Using the spin of an open shell in a 2-RDM bound: 5 electrons in 5 orbitals of the radical [N]=O with its N–O bond stretched to 2.00 Å

The radical NO (SMILES [N]=O), with its N–O bond stretched from 1.16 to 2.00 Å. It lies along z. We keep 5 electrons in 5 atom-centred combinations of ROHF/cc-pVDZ orbitals of the doublet, and freeze the other 10. They are 1 = sp(N→O), 2 = p(O→N), 3 = py(O), 4 = px(N), 5 = py(N).

H = Σ h_pq E_pq + ½ Σ (pq|rs)(E_pq E_rs − δ_qr E_ps), where E_pq = a_p†a_q + b_p†b_q, and a and b annihilate up and down electrons. Our bounds are for this finite model, defined by these rounded integrals, with h_pq = h_qp, (pq|rs) = (qp|rs) = (rs|pq) and all others zero. All energies are in millihartree.
h11 = −2514, h22 = −2298, h33 = −2217, h44 = −2291, h55 = −2295, h12 = −97, h35 = −11
(11|11) = 782, (11|22) = 330, (11|33) = 299, (11|44) = 655, (11|55) = 659, (22|22) = 821, (22|33) = 724, (22|44) = 272, (22|55) = 269, (33|33) = 789, (33|44) = 254, (33|55) = 251, (44|44) = 721, (44|55) = 652, (55|55) = 730
(12|12) = 6, (13|13) = 1, (14|14) = 50, (15|15) = 51, (23|23) = 41, (24|24) = 1, (25|25) = 1, (35|35) = 1, (45|45) = 37
(11|12) = 1, (11|35) = −3, (22|12) = −18, (22|35) = −6, (33|12) = −17, (33|35) = −7, (44|12) = −5, (44|35) = −6, (55|12) = −5, (55|35) = −7
(12|35) = 2, (13|15) = 2, (13|23) = −1, (13|25) = 1, (14|24) = −1, (15|23) = 4, (34|45) = −1

How cheaply can we narrow the window on the energy E of the lowest doublet, and how much comes from its spin alone? The variational 2-RDM (two-electron reduced density matrix) lower bound, or bootstrap, is a semidefinite program. Its unknowns are the one- and two-body moments (expectation values), and it minimizes ⟨H⟩ under conditions that the true state meets. The moments that it finds, the minimizer, need not be those of any state. They can be taken real, and averaged over spin rotations and the changes of orbitals' signs that leave H unchanged. For an open shell, averaging over rotations makes the program smaller but the bound weaker. We start with the sum rules ⟨N⟩ = 5, ⟨E_pq N⟩ = 5⟨E_pq⟩ and ⟨S²⟩ = ¾, and with ⟨O†O⟩ ≥ 0 for every O that removes two electrons (the P condition), adds two (Q) or moves one (G). Our plan from the start is to take the state with Sz = S in place of the average over rotations. In the first step we compare that with some cheap conditions, and then we set a target for the gap. At each later step we try further conditions, going on to larger ones, up to a limit, if none gains much. We shortlist them by their results, and from that list keep the cheapest that meets the target, or else the cheapest that gains at least three quarters as much as the best.

For orbital 1, say, α1 = a1†a1, β1 = b1†b1, α1′ = 1 − α1, n1 = E11, q1 = n1 − 1, S1 is its spin, and s1 projects on single occupation. A configuration lists the number of electrons in each orbital. The upper bound comes from a trial state, here the lowest doublet eigenvector, at −7519.40. Its main configurations, with their weights rounded down, are 11111 83.5%, 02111 9.4%, 20111 4.1%, 11210 1.3%, 20210 0.88%, 11012 0.28%. Numbers are computed in floating point unless they are called proved. Proved bounds are rounded outwards. Unproved energies and gains can be off by 1 in their last digit, as we round them so that they add up. Working uses the printed numbers, an expectation value given without working uses the unrounded moments, and a 0 may be a small number rounded.

Step 1. P, Q and G give −7534.09, which leaves a gap of 14.69. We show a few of the moments, rounded, in units of 10⁻³. We mostly pick ones that differ a lot from the trial state's, or that a test below depends on.
moment | meaning | trial state | minimizer
q2 | excess electrons in p(O→N) | 47 | 58
q1q2 | excess electrons in sp(N→O) times excess electrons in p(O→N) | −148 | −157
S1·S2 | spin correlation of sp(N→O) and p(O→N) | −504 | −583
S1·S4 | spin correlation of sp(N→O) and px(N) | 185 | 194
S3·S5 | spin correlation of py(O) and py(N) | −472 | −361
E21 | an electron from sp(N→O) to p(O→N) | 628 | 654
E53 | an electron from py(O) to py(N) | 238 | 302
Against the trial state, the minimizer changes the terms of H that move no electrons by −2.7. Among the others, it saves most on moving an electron from sp(N→O) to p(O→N) (−6.8), then an electron from py(O) to py(N) (−4.2).

To find the numbered tests, we scan thousands of simple inequalities and equations at the minimizer, and pick a few that it breaks, favouring short ones with a large estimated gain.

(1) X = q1 + q2, the electrons in sp(N→O) and p(O→N) less 2, takes integer values, so X² ≥ X.
⟨X⟩ = ⟨q1 + q2⟩ = −35 + 58 = 23
⟨X²⟩ = ⟨2 − s1 − s2 + 2 q1q2⟩ = 2000 − 844 − 836 + 2(−157) = 6
⟨½X(X − 1)⟩ = ½(6) − ½(23) = −8.5, which is impossible. The trial state gives 0.4.

Erdahl's T2 condition is ⟨O†O + OO†⟩ ≥ 0 for any sum O of products of a creator followed by two annihilators. The three-body terms cancel.
(2) This tests the spins and occupations of sp(N→O), p(O→N) and px(N) with the T2 operators u = a4†a1a2, v = b4†b1a2 and w = b4†a1b2, writing (u,v) for ⟨u†v + vu†⟩.
(u,u) = ⟨α1α2α4′ + α1′α2′α4⟩ = ⟨α4 + α1α2 − α1α4 − α2α4⟩ = 494 + 22 − 303 − 183 = 30
(v,v) = ⟨β1α2β4′ + β1′α2′β4⟩ = ⟨β4 + β1α2 − β1β4 − α2β4⟩ = 494 + 411 − 303 − 337 = 265
(w,w) = ⟨α1β2β4′ + α1′β2′β4⟩ = ⟨β4 + α1β2 − α1β4 − β2β4⟩ = 494 + 411 − 174 − 183 = 548
(u,v) = ⟨a1†b4†b1a4⟩ = −129
(u,w) = ⟨a2†b4†b2a4⟩ = 153
(v,w) = ⟨−a1†b2†b1a2⟩ = −388
For O = 6u + 5v + w, (O,O) = 36(30) + 25(265) + 548 + 60(−129) + 12(153) + 10(−388) = −1531, which is impossible. The trial state gives 95.

(3) W = 3 S1·S2 − 5 S1·S4 vanishes unless sp(N→O) has an unpaired electron. If only orbital 2 has one too, W ≥ −9/4, and if only 4 has, W ≥ −5/4. If both have, W is −½ in the quartet and −3 or 4 in the doublets. So W ≥ −3 s1.
⟨3 s1 + 3 S1·S2 − 5 S1·S4⟩ = 3(844) + 3(−583) − 5(194) = −187, which is impossible. The trial state gives 117. Mixing in 187/304 ≈ 62% of the trial state would repair it, so alone it can close at most that much of the gap.

T1 is like T2, but for products of three annihilators. Braces limit O to some orbitals. Three sets in braces give the orbitals for each of O's three factors. Doublet or quartet limits O to that spin. We can ask that a few orbitals have a positive reduced density matrix, with only the electron numbers and spins that the other orbitals can complete. Its higher moments are new unknowns, shared with any other condition on those orbitals.
A condition's cost is its number of Lagrange multipliers: one for an equation or inequality, and r(r + 1)/2 for each spin block with r rows, which makes 1000 for P, Q and G. Its least eigenvalue is that of its matrix at the current minimizer, in the moments' units, with a row for each distinct product of operators. Its gain is the rise in the bound when we add it and solve again. A density matrix has a row for each allowed state. Higher moments are chosen to make the least eigenvalue as large as possible, even where kept conditions share them.
Instead of averaging over rotations, we can take the member |ψ⟩ of the multiplet with Sz = S. Its up and down moments are then separate unknowns, the sum rules say that N↑ − 3, N↓ − 2 and S₊ = Σ a_p†b_p annihilate it, and each block has one change in Sz instead of one spin.
To search for good orbitals for a type of condition, we estimate the gains of many choices, solve with up to three of the most promising, and list the best. Other candidates may just take the orbitals of a numbered test. In all we solve with 15 conditions, and list 10.
condition | cost | least eigenvalue | gain
(3) alone | 1 | – | 1.89
(1) alone | 1 | – | 0.47
(2) alone | 1 | – | 1.52
(1) for every choice of orbitals | 10 | – | 0.47
T1 on {1,2,4} | 37 | −33 | 2.67
quartet T2 on {1,2,3} | 45 | −25 | 0.61
density matrix of {1,2,3} | 103 | −3.0 | 4.29
density matrix of {1,2,4} | 103 | −3.6 | 3.50
T1 on {1,2,3}{1,2,3}{2,3,4,5} | 379 | −49 | 6.55
P, Q and G for Sz = S | 2795 | – | 6.59
Taking Sz = S gains most in this table, but we put a low cap on the others' cost. Adding all of T1 instead would gain 8.23 at a cost of 875. As planned, we take Sz = S from now on, and the gap falls to 8.10. We set a target of 1.

Step 2. The unit is now 10⁻⁴.
moment | meaning | trial state | minimizer
α2 − β2 | spin density of p(O→N) | −2442 | −2631
α3 − β3 | spin density of py(O) | −3222 | −2986
S1·S2 | spin correlation of sp(N→O) and p(O→N) | −5036 | −5694
S1·S3 | spin correlation of sp(N→O) and py(O) | −2627 | −2022
E21 | an electron from sp(N→O) to p(O→N) | 6283 | 6444

The negative eigenvalues of the whole T1 matrix, over spin orbitals, add up to −3529 in those units, with most weight on products of the orbitals 124 (17%), 123 (13%), 125 (9%) and 134 (7%). Those of T2 add up to −15895, led by 2†12 (5%), 1†12 (4%), 1†14 (4%) and 4†12 (4%).

(4) This tests the spins and occupations of sp(N→O), p(O→N) and px(N) with the T2 operators u = b4†b1b2, v = a4†a1b2 and w = a4†b1a2.
(u,u) = ⟨β1β2β4′ + β1′β2′β4⟩ = ⟨β4 + β1β2 − β1β4 − β2β4⟩ = 1587 + 89 − 656 − 835 = 185
(v,v) = ⟨α1β2α4′ + α1′β2′α4⟩ = ⟨α4 + α1β2 − α1α4 − β2α4⟩ = 8369 + 5529 − 5397 − 5750 = 2751
(w,w) = ⟨β1α2α4′ + β1′α2′α4⟩ = ⟨α4 + β1α2 − β1α4 − α2α4⟩ = 8369 + 2674 − 2582 − 3075 = 5386
(u,v) = ⟨a1†b4†b1a4⟩ = −1188
(u,w) = ⟨a2†b4†b2a4⟩ = 1372
(v,w) = ⟨−a1†b2†b1a2⟩ = −3753
For O = 10u + 5v + w, (O,O) = 100(185) + 25(2751) + 5386 + 100(−1188) + 20(1372) + 10(−3753) = −36229, which is impossible. The trial state gives 8669.

Spin-resolved P, Q and G count only the part of O|ψ⟩ whose spin equals its Sz = M ≥ 0. With O′ = [S₊, O] and O″ = [S₊, O′], its squared norm is ⟨O†O⟩ − ⟨O′†O′⟩/(2M + 2) + ⟨O″†O″⟩/(2(2M + 2)(2M + 3)).
(5) O = 2 b2†a3† − a1†b3† leads to M = ½, and has O′ = −a1†a3† + 2 a2†a3† and O″ = 0.
⟨O†O⟩ = ⟨5 − α1 − 4 β2 − 4 α3 − β3 + α1β3 + 4 β2α3 + 4 a3†b2†b3a1⟩ = 8505
⟨O′†O′⟩ = ⟨5 − α1 − 4 α2 − 5 α3 + α1α3 + 4 α2α3 + 4 a2†a1 − 4 a2†a1α3⟩ = 28149
So the part with that spin has a squared norm proportional to 3⟨O†O⟩ − ⟨O′†O′⟩ = 3(8505) − 28149 = −2634, which is impossible. The trial state gives 1346. So alone it can close at most 2634/3980 ≈ 66% of the gap.

(6) In a doublet, the spins of sp(N→O) and p(O→N) are correlated equally along every axis, since 3 S1z S2z − S1·S2 has spin 2, which can't couple ½ to ½.
⟨3 S1z S2z − S1·S2⟩ = ⟨½ α1α2 − ½ β1α2 − ½ α1β2 + a1†b2†b1a2 + ½ β1β2⟩ = ½(348) − ½(2674) − ½(5529) + 3753 + ½(89) = −130, which is impossible.

The quadrupole sum rules say that all two-body operators of spin 2 have zero expectation in a doublet. A triangle inequality says that the probabilities of an occupation pattern on three spin orbitals and of its opposite have a nonnegative sum.
We solve with 15 conditions, and list 12.
condition | cost | least eigenvalue | gain
(5) alone | 1 | – | 0.08
T2 on {4}†{1}{2} | 14 | −288 | 1.75
quadrupole sum rules | 55 | – | 0.72
T1 on {1,2,4} | 92 | −290 | 2.36
T2 on {1,4} | 116 | −28 | 0.01
density matrix of {1,2,3} | 205 | – | 4.02
density matrix of {1,2,4} | 205 | – | 2.65
T1 on {1}{2,5}{1,2,3,4} | 372 | −285 | 2.97
spin-resolved P | 380 | −334 | 0.43
spin-resolved Q | 380 | −310 | 0.51
all triangle inequalities | 480 | −44 | 0.09
spin-resolved G | 1600 | −423 | 1.70
We keep the density matrix of {1,2,3}, and the gap falls to 4.08.

Step 3.
moment | meaning | trial state | minimizer
α4 − β4 | spin density of px(N) | 6687 | 6985
α5 − β5 | spin density of py(N) | 5757 | 5506
S1·S2 | spin correlation of sp(N→O) and p(O→N) | −5036 | −5265
S1·S3 | spin correlation of sp(N→O) and py(O) | −2627 | −2318
E53 | an electron from py(O) to py(N) | 2382 | 2764

The negative eigenvalues of T1 add up to −2501, led by 124 (11%), 125 (9%), 134 (6%) and 145 (6%). Those of T2 add up to −9959, led by 4†12 (3%), 4†45 (3%), 5†12 (3%) and 1†14 (3%).

(7) In a doublet, the spins of px(N) and py(N) are correlated equally along every axis, since 3 S4z S5z − S4·S5 has spin 2, which can't couple ½ to ½.
⟨3 S4z S5z − S4·S5⟩ = ⟨½ α4α5 − ½ β4α5 − ½ α4β5 + a4†b5†b4a5 + ½ β4β5⟩ = ½(6210) − ½(1453) − ½(1928) + (−1649) + ½(103) = −183, which is impossible.

(8) This tests the spins and occupations of sp(N→O), p(O→N) and px(N) with the T2 operators u = b4†b1b2 and v = a4†a1b2.
(u,u) = ⟨β1β2β4′ + β1′β2′β4⟩ = ⟨β4 + β1β2 − β1β4 − β2β4⟩ = 1498 + 168 − 497 − 723 = 446
(v,v) = ⟨α1β2α4′ + α1′β2′α4⟩ = ⟨α4 + α1β2 − α1α4 − β2α4⟩ = 8484 + 5390 − 5535 − 5781 = 2558
(u,v) = ⟨a1†b4†b1a4⟩ = −1250
For O = 2u + v, (O,O) = 4(446) + 2558 + 4(−1250) = −658, which is impossible. The trial state gives 124.

We solve with 14 conditions, and list 11.
condition | cost | least eigenvalue | gain
(8) with any coefficients | 3 | −134 | 0.17
density matrix of {4,5} | 26 | – | 0.03
quadrupole sum rules | 55 | – | 0.99
T1 on {1,2,4} | 92 | −165 | 0.53
T1 on {4}{1,4}{2,4,5} | 96 | −165 | 0.57
T2 on {4,5} | 116 | −38 | 0.01
density matrix of {1,2,4} | 205 | – | 1.03
T1 on {1}{2,5}{1,2,3,4} | 372 | −165 | 1.09
spin-resolved Q | 380 | −98 | 0.59
spin-resolved P | 380 | −132 | 0.51
spin-resolved G | 1600 | −291 | 1.37
The last addition has raised the gain of the quadrupole sum rules from 0.72 to 0.99. We keep the density matrix of {1,2,4}, and the gap falls to 3.05.

Step 4.
moment | meaning | trial state | minimizer
α4 − β4 | spin density of px(N) | 6687 | 6945
α5 − β5 | spin density of py(N) | 5757 | 5506
S2·S5 | spin correlation of p(O→N) and py(N) | −2506 | −2245
S3·S5 | spin correlation of py(O) and py(N) | −4719 | −5081
E53 | an electron from py(O) to py(N) | 2382 | 2714
Against the trial state, the minimizer changes the terms of H that move no electrons by +1.0. Among the others, it saves most on moving an electron from py(O) to py(N) (−2.1), then an electron from sp(N→O) to p(O→N) (−1.5).

The negative eigenvalues of T1 add up to −1666, led by 125 (15%), 123 (7%), 345 (6%) and 235 (6%). Those of T2 add up to −6878, led by 5†12 (4%), 1†25 (3%), 1†15 (3%) and 3†45 (3%).

(9) This tests the amplitude for moving two electrons from sp(N→O) and py(O) to p(O→N) and py(N) with the T2 operators u = b5†b1b2, v = a5†a1b2, w = a3†a2b2 and x = a1†b2a3.
(u,u) = ⟨β1β2β5′ + β1′β2′β5⟩ = ⟨β5 + β1β2 − β1β5 − β2β5⟩ = 462
(v,v) = ⟨α1β2α5′ + α1′β2′α5⟩ = ⟨α5 + α1β2 − α1α5 − β2α5⟩ = 2596
(w,w) = ⟨α2β2α3′ + α2′β2′α3⟩ = ⟨α3 + α2β2 − α2α3 − β2α3⟩ = 913
(x,x) = ⟨α1′β2α3 + α1β2′α3′⟩ = ⟨α1 − α1β2 − α1α3 + β2α3⟩ = 1177
(u,v) = ⟨a1†b5†b1a5⟩ = −1197
(u,w) = ⟨a2†b5†b1a3⟩ = 140
(u,x) = ⟨−a3†b5†b1a1⟩ = 64
(v,w) = ⟨−a2†a5†a3a1⟩ = −785
(v,x) = 0
(w,x) = 0
For O = 13u + 7v + 3w − x, (O,O) = 169(462) + 49(2596) + 9(913) + 1177 + 182(−1197) + 78(140) − 26(64) + 42(−785) − 14(0) − 6(0) = −26892, which is impossible. The trial state gives 4612.

We solve with 15 conditions, and list 11.
condition | cost | least eigenvalue | gain
(9) with any coefficients | 10 | −122 | 0.38
quadrupole sum rules | 55 | – | 0.42
T1 on {1,2,5} | 92 | −93 | 0.22
T1 on {1,2}{1,2}{3,5} | 116 | −167 | 1.13
T2 on {3,4} | 116 | −26 | 0.02
(9) for every choice of orbitals | 120 | – | 0.37
density matrix of {2,3,5} | 205 | – | 1.25
spin-resolved P | 380 | −126 | 0.17
spin-resolved Q | 380 | −121 | 0.15
all triangle inequalities | 480 | −26 | 0.03
spin-resolved G | 1600 | −179 | 0.70
We keep T1 on {1,2}{1,2}{3,5}, and the gap falls to 1.92.

Step 5.
moment | meaning | trial state | minimizer
α3 − β3 | spin density of py(O) | −3222 | −3095
α5 − β5 | spin density of py(N) | 5757 | 5573
S3·S4 | spin correlation of py(O) and px(N) | −4220 | −4056
E53 | an electron from py(O) to py(N) | 2382 | 2723
E31E51 | electrons from sp(N→O) to py(O) and from sp(N→O) to py(N) | −39 | −222

The negative eigenvalues of T1 add up to −1224, led by 335 (13%), 355 (12%), 122 (8%) and 345 (8%). Those of T2 add up to −4338, led by 3†12 (7%), 5†12 (5%), 2†35 (3%) and 1†35 (3%).

(10) This tests the amplitude for moving a pair from sp(N→O) to p(O→N) with the T1 operators u = a3b3a5, v = a1b1a3 and w = a2b2a3.
(u,u) = ⟨α3β3α5 + α3′β3′α5′⟩ = ⟨1 − α3 − β3 − α5 + α3β3 + α3α5 + β3α5⟩ = −4, which is already impossible
(v,v) = ⟨α1β1α3 + α1′β1′α3′⟩ = ⟨1 − α1 − β1 − α3 + α1β1 + α1α3 + β1α3⟩ = 929
(w,w) = ⟨α2β2α3 + α2′β2′α3′⟩ = ⟨1 − α2 − β2 − α3 + α2β2 + α2α3 + β2α3⟩ = 604
(u,v) = ⟨−a5†b3†b1a1⟩ = 134
(u,w) = ⟨−a5†b3†b2a2⟩ = −43
(v,w) = ⟨a2†b2†b1a1⟩ = 640
For O = 3u − v + w, (O,O) = 9(−4) + 929 + 604 − 6(134) + 6(−43) − 2(640) = −845, which is impossible. The trial state gives 104.

We solve with 13 conditions, and list 10.
condition | cost | least eigenvalue | gain
quadrupole sum rules | 55 | – | 0.09
T1 on {2,3,5} | 92 | −15 | 0.05
T2 on {3,4} | 116 | −1.1 | 0.00
(10) for every choice of orbitals | 120 | – | 0.07
density matrix of {2,3,5} | 205 | – | 1.20
T1 on {3}{1,2,3}{1,2,5} | 222 | −171 | 0.24
spin-resolved P | 380 | −120 | 0.07
spin-resolved Q | 380 | −87 | 0.10
T1 on {3,5}{1,2,3}{1,2,5} | 526 | −182 | 0.66
spin-resolved G | 1600 | −177 | 0.14
We keep the density matrix of {2,3,5}, and the gap falls to 0.72.

T2′ extends T2 by letting each of its two squares add its own single annihilators, on any of the same orbitals, to O.
That meets the target. All three spin-resolved conditions and the quadrupole sum rules, in place of our additions, would leave 5.70. Leaving out each addition in turn would lose 1.74, 1.49, 1.08 and 1.20. For comparison, P, Q and G for Sz = S would leave 2.29 with all of T1 at a cost of 2660, or 0.71 with all of T2′ at a cost of 36960.

For the conditions that we kept, the Lagrange multipliers write H as a constant plus terms with nonnegative expectation values (a sum-of-squares certificate, too long to print). Rounding them and the trial state, checking in exact arithmetic and rounding the result outwards proves −7520.13 ≤ E ≤ −7519.40.
Evaluating the certificate in the trial state shows where the remaining gap is, rounded so as to add up: 0.19 in P, 0.09 in Q, 0.15 in G, 0.06 in the density matrix of {1,2,3}, 0.04 in the density matrix of {1,2,4}, 0.07 in T1 on {1,2}{1,2}{3,5} and 0.12 in the density matrix of {2,3,5}.